The anatomy of a DQG certificate for dioxygen difluoride (FOOF) with O–F at 2.9 Å, (4e, 4o)

The model geometry is C2, with these bond lengths in Å: O1–F1, O2–F2 1.47; O1–O2 1.24. Angle: F1–O1–O2 109°. Dihedral: F1–O1–O2–F2 −87°. From there O1–F1 and O2–F2 are set to 2.9 Å, the pieces moving rigidly. H is the Coulomb Hamiltonian of 4 electrons in the 4 natural orbitals of a ¹A CASSCF/def2-SVP solution, with 15 inner orbitals (8 a, 7 b) kept full. This finite model is defined by its integrals in double precision, and its lower bounds say nothing about the continuum.

Orbitals (C2 labels; main atomic weights):
1 (b), 2 (a): mixed; F 2p 51%, O 2p 49%
3 (a), 4 (b): σ*(O–F); O 2p 51%, F 2p 49%

The determinant Φ with occupations |2200⟩ lies at −347.4279 hartree. E is H's lowest singlet eigenvalue, in millihartree (mEh) from there, and −E will be called the correlation energy. Which spin and symmetry blocks of the D, Q and G conditions carry the lower bound, and which squares hold its slack?

Energy bounds are rounded outwards (lower ones down, upper ones up). The gaps and percentages that follow come from the printed numbers, except the channels' shares in Φ and Ψ, which are rounded to add up to 100%.

⟨H⟩ is linear in the one- and two-electron density matrices (the moments), so its minimum under conditions that every state obeys is a lower bound, here certified in interval arithmetic. The minimizing moments are called the optimum. With annihilators a, occupations n = a†a and their total N, ⟨B†B⟩ ≥ 0 for any linear combination B of monomials aa (D), a†a† (Q) or a†a (G). For aaa (T1) or a†aa (T2), the three-electron terms cancel in ⟨B†B + BB†⟩ ≥ 0. T2′ is ⟨B†B + CC†⟩ ≥ 0, where C is of type a†aa and B adds single annihilators to it. The moments are spin-invariant, and obey the sum rules ⟨X(N − 4)⟩ = ⟨XS_z⟩ = 0 for X = 1 or a†a. So the 4 electrons form 3 singlet and 3 triplet pairs, as do the 4 holes. The singlet operators are P(p,q) = (a_p↑a_q↓ + a_q↑a_p↓)/√2, P(p,p) = a_p↑a_p↓ and C(p,q) = (a†_p↑a_q↑ + a†_p↓a_q↓)/√2, and the triplets are represented by R(p,q) = a_p↑a_q↑ and M(p,q) = a†_p↑a_q↓. Each condition thus splits into a singlet and a triplet channel, which are matrices with a row for each operator.

Full CI (12 ¹A functions) gives a state Ψ with the leading weights |1111⟩ 0.249, |2200⟩ 0.217, |2020⟩ 0.185, |0202⟩ 0.184, |0022⟩ 0.165 and occupations 1.053, 1.051, 0.949, 0.947. With such a weight, Φ may lie well above the Hartree–Fock determinant, which would make relative gaps look smaller. Ψ proves E ≤ −597.8223 and is numerically exact, so a lower bound's gap to that is its own slack. DQG gives E ≥ −598.071 in 0.03 s, a gap of 0.2487 mEh, or 0.042% of the correlation energy.

The multipliers found write H − L = Σ w B†B, with L the bound and w ≥ 0 in mEh, up to the sum rules and the spin average. So in Φ the squares add up to −L = 598.071 mEh. These are the largest, with the leading terms of each normalized B (all such details are uncertified).
block | terms of B that annihilate Φ | its other terms | w | ⟨B†B⟩ in Φ | product
G singlet A | 0.52 C(2,3) + 0.52 C(1,4) | 0.48 C(3,2) + 0.48 C(4,1) | 669 | 0.47 | 314
G singlet B | 0.37 C(3,4) + 0.37 C(2,1) + 0.36 C(4,3) + … | 0.33 C(4,2) + 0.33 C(3,1) | 743 | 0.22 | 163
D singlet A | 0.50 P(1,4) + 0.50 P(2,3) − 0.37 P(3,3) + … | −0.34 P(2,2) − 0.34 P(1,1) | 137 | 0.23 | 31.5
D singlet B | 0.52 P(3,4) − 0.50 P(2,4) − 0.50 P(1,3) | 0.49 P(1,2) | 117 | 0.24 | 28.1
That is 90% of the sum.

In Ψ they add up to the gap, and the bound would be exact if every B annihilated Ψ. These are the largest there.
block | terms of B that annihilate Φ | its other terms | w | ⟨B†B⟩ in Ψ | product
G triplet A | 0.39 M(1,1) + 0.39 M(2,2) − 0.39 M(3,3) + … | −0.31 M(3,2) − 0.31 M(4,1) | 1.78 | 0.080 | 0.142
G triplet B | 0.51 M(1,3) + 0.51 M(2,4) − 0.12 M(1,2) + … | −0.46 M(3,1) − 0.46 M(4,2) | 0.763 | 0.079 | 0.0603
G singlet A | 0.37 C(1,4) − 0.37 C(2,3) + 0.35 C(3,3) + … | −0.36 C(1,1) + 0.36 C(2,2) − 0.33 C(3,2) + 0.33 C(4,1) | 17.7 | 0.00054 | 0.00956
G singlet B | 0.37 C(3,4) + 0.37 C(2,1) + 0.36 C(4,3) + … | 0.33 C(4,2) + 0.33 C(3,1) | 743 | 0.0000098 | 0.00728
That is 88% of the sum.

Each channel's share of those two sums, over all its squares before rounding, and the bound without it:
channel | rows | in Φ | in Ψ | E ≥ without it | factor on the gap
D singlet | 10 | 10% | 1% | −598.154 | ×1.33
D triplet | 6 | < 1% | 2% | −598.071 | ×1.00
Q singlet | 10 | 9% | 2% | −598.657 | ×3.36
Q triplet | 6 | < 1% | 2% | −598.071 | ×1.00
G singlet | 16 | 81% | 11% | −895 | ×1195
G triplet | 16 | < 1% | 82% | −598.095 | ×1.10

Without the G singlet, the optimum violates G, for example on orbitals 1, 2 [mixed] and 3, 4 [σ*(O–F)]. Take B₁ = a†₃↓a₂↓, B₂ = a†₄↓a₁↓ and B₃ = a†₂↑a₃↑.
rounded mean of | Ψ | optimum
B₁†B₁ = n₂↓(1−n₃↓) = n₂↓ − n₂↓n₃↓ | 0.442 | 0.523
B₂†B₂ = n₁↓(1−n₄↓) = n₁↓ − n₁↓n₄↓ | 0.444 | 0.523
B₃†B₃ = (1−n₂↑)n₃↑ = n₃↑ − n₂↑n₃↑ | 0.392 | 0.477
B₁†B₂ = a†₂↓a₃↓a†₄↓a₁↓ = −a†₂↓a†₄↓a₃↓a₁↓ | 0.126 | 0.000
B₁†B₃ = a†₂↓a₃↓a†₂↑a₃↑ = a†₂↑a†₂↓a₃↓a₃↑ | −0.375 | −0.499
B₂†B₃ = a†₁↓a₄↓a†₂↑a₃↑ = −a†₁↓a†₂↑a₄↓a₃↑ | −0.128 | −0.499
For B = B₁ + B₂ + B₃, the last column gives ⟨B†B⟩ = 0.523 + 0.523 + 0.477 + 2×0.000 − 2×0.499 − 2×0.499 = −0.473, against 0.524 in Ψ.

Without the G triplet, the optimum violates G, for example on orbitals 1, 2 [mixed]. Take B₁ = a†₁↑a₁↓ and B₂ = a†₂↑a₂↓.
rounded mean of | Ψ | optimum
B₁†B₁ = (1−n₁↑)n₁↓ = n₁↓ − n₁↑n₁↓ | 0.124 | 0.096
B₂†B₂ = (1−n₂↑)n₂↓ = n₂↓ − n₂↑n₂↓ | 0.124 | 0.096
B₁†B₂ = a†₁↓a₁↑a†₂↑a₂↓ = a†₁↓a†₂↑a₂↓a₁↑ | −0.085 | −0.119
In the last column the cross term's size exceeds the Cauchy–Schwarz limit √(0.096×0.096) = 0.096. For B = B₁ + B₂, ⟨B†B⟩ = 0.096 + 0.096 − 2×0.119 = −0.046, against 0.078 in Ψ.

Dropping a single symmetry block of G gives these lower bounds, and factors on the gap.
symmetry | rows | singlet | triplet
A | 8 | −895 (×1195) | −598.095 (×1.10)
B | 8 | −611.79 (×56.2) | −598.071 (×1.00)

Adding three-index channels to DQG, one at a time:
added | rows | E ≥ | gap closed | seconds
T1 doublet | 20 | −597.8274 | 98% | 0.04
T1 quartet | 4 | −598.071 | 0% | 0.03
T2′ doublet | 68 | −597.8240 | 99.3% | 0.05
T2′ quartet | 24 | −597.8273 | 98% | 0.03
all four | 116 | −597.8240 | 99.3% | 0.07